Ground-state bootstrap of coupled anharmonic modes

On the whole of ℝ², with ħ = 1, H = ½(p_x² + p_y²) + V and
  V = 2x² + x⁴ + y² + 0.25y⁴ + 2xy².
Bound the ground energy E₀ on both sides.

Bounds, including derived ones, are rounded outwards (lower ones down, upper ones up). Widths, growth factors and percentages come from the printed numbers, and keep two significant digits.

The ground state is invariant under y → −y. The partial derivatives of V are
  V_x = 4x³ + 2y² + 4x
  V_y = y³ + 4xy + 2y
Stationarity, ⟨[H, O]⟩ = 0, gives
  O = xp_x: ⟨p_x²⟩ = 4⟨x⁴⟩ + 2⟨xy²⟩ + 4⟨x²⟩
  O = yp_y: ⟨p_y²⟩ = ⟨y⁴⟩ + 4⟨xy²⟩ + 2⟨y²⟩
  O = p_x: 4⟨x³⟩ + 2⟨y²⟩ + 4⟨x⟩ = 0
So E₀ = ⟨ε⟩, with ε = 3x⁴ + 0.75y⁴ + 5xy² + 4x² + 2y².

Every state has ⟨O†O⟩ ≥ 0, and the ground state also has ⟨O†[H, O]⟩ ≥ 0, as O cannot lower its energy. For O = ∂_x + W, with a polynomial W, these are ⟨P⟩ ≥ 0 and ⟨N⟩ ≥ 0, where
  P = xV_x + W² − W_x, N = ½V_xx − 2WV_x + 0.5|∇W|², and likewise in the other variables.

From below:
  O = ∂_x + 0.03 + 2.2x − 0.19x² + 0.7y²: P₁ = 4.0361x⁴ − 0.266x²y² + 0.49y⁴ − 0.836x³ + 5.08xy² + 8.8286x² + 0.042y² + 0.512x − 2.1991
  O = ∂_y + 1.4y + 0.31xy: P₂ = 0.0961x²y² + y⁴ + 4.868xy² + 3.96y² − 0.31x − 1.4
  ε − 0.5P₁ − 0.5P₂ = 0.98195x⁴ + 0.08495x²y² + 0.005y⁴ + 0.418x³ + 0.026xy² − 0.4143x² − 0.001y² − 0.101x + 1.79955
This equals 1.74 + 0.0201y² + vᵀGv, where the positive pivots of G's Gaussian elimination show that it is a sum of squares:
  v = (y², x², x, 1), G = [0.005, 0.042475, 0.013, −0.01055; 0.042475, 0.98195, 0.209, −0.234; 0.013, 0.209, 0.0537, −0.0505; −0.01055, −0.234, −0.0505, 0.05955], pivots ≈ 0.0050, 0.62, 0.0043, 0.0037
Hence E₀ ≥ 1.74.

From above:
  O = ∂_x + 3.4x: N₃ = −27.2x⁴ − 13.6xy² − 21.2x² + 7.78
  O = ∂_y + 2.2y: N₄ = −4.4y⁴ − 17.6xy² − 7.3y² + 2x + 3.42
  −ε − 0.2N₃ − 0.3N₄ − 0.1V_x = 2.44x⁴ + 0.57y⁴ − 0.4x³ + 3xy² + 0.24x² − 0.01y² − x − 2.582
This equals −3.04 + Σ vᵀGv:
  v = (y², x², x, 1), G = [0.57, −0.5, 0.77, −0.275; −0.5, 2.44, −0.2, −0.48; 0.77, −0.2, 1.2, −0.5; −0.275, −0.48, −0.5, 0.458], pivots ≈ 0.57, 2.0, 0.047, 0.026
  v = (xy, y), G = [1, 0.73; 0.73, 0.54], pivots ≈ 1.0, 0.0071
Hence E₀ ≤ 3.04.

Give weight 1 to x and y and weight 2 to each momentum. Both conditions, for all O up to a total weight, and stationarity, for products of two such O, form a semidefinite program in the moments. Its least and greatest ⟨H⟩ bound E₀, and its duals are checked exactly. The width between the bounds is relative to the zero-point energy, E₀ − min V ≈ 1.87.

constraints | free moments | lower | upper | width | seconds
⟨V⟩ with position moments only | 8 | −0.0001 | none | — | 0.02
weight 2, without ⟨O†[H, O]⟩ ≥ 0 | 7 | 1.75 | none | — | 0.03
weight 2 (8 operators) | 10 | 1.75 | 2.52 | 0.41 | 0.04
weight 3 (16 operators) | 20 | 1.8640 | 1.880 | 0.0086 | 0.08
weight 4 (30 operators) | 30 | 1.866264 | 1.86641 | 7.8×10⁻⁵ | 0.2
weight 5 (50 operators) | 48 | 1.86627524 | 1.86627534 | 5.3×10⁻⁸ | 0.9

Trial states give E₀ ≤ 1.895 (Hartree product) and E₀ ≤ 1.86627526 (44 oscillator states a variable). The bootstrap's upper bound passes the first at weight 3.

With constraints left out at weight 4, each bound's distance from the opposite end of the best interval, [1.86627524, 1.86627526], grows by the factor in brackets:

restriction | lower | upper
momenta appear in no product | 1.8601 (×550) | 2.28 (×3100)
⟨O†O⟩ only without momenta | 1.75 (×10000) | 1.887 (×150)
⟨O†O⟩ only to weight 3 | 1.86586 (×37) | 1.8689 (×19)
no O of weight 4 acts on x | 1.86572 (×49) | 1.8723 (×45)
no O of weight 4 acts on y | 1.86580 (×42) | 1.8681 (×14)

The same constraints bound other means. The further columns are uncertified.

mean of | certified at weight 4 | a loose optimum at weight 2, without ⟨O†[H, O]⟩ ≥ 0 | Hartree product state
x | [−0.10798, −0.10787] | −0.11 | −0.10
x² | [0.21621, 0.21634] | 0.24 | 0.21
y² | [0.34415, 0.34442] | 0.37 | 0.32
x²y² | [0.08665, 0.08694] | 0.089 | 0.066
x⁴ | [0.13270, 0.13283] | 0.068 | 0.12
p_x² | [1.25648, 1.25665] | 1.12 | 1.27

The covariance of x² and y² is in [0.01213, 0.01254], so they are correlated. A Gaussian with variances 0.2 and 0.31, centred at (−0.1, 0), gives E₀ ≤ 1.9005, above the best upper bound by 1.8% of the zero-point energy. The harmonic approximation min V + ½Σω, with min V ≈ 0 and ω ≈ 1.41, 2, gives 1.705, which is provably too low.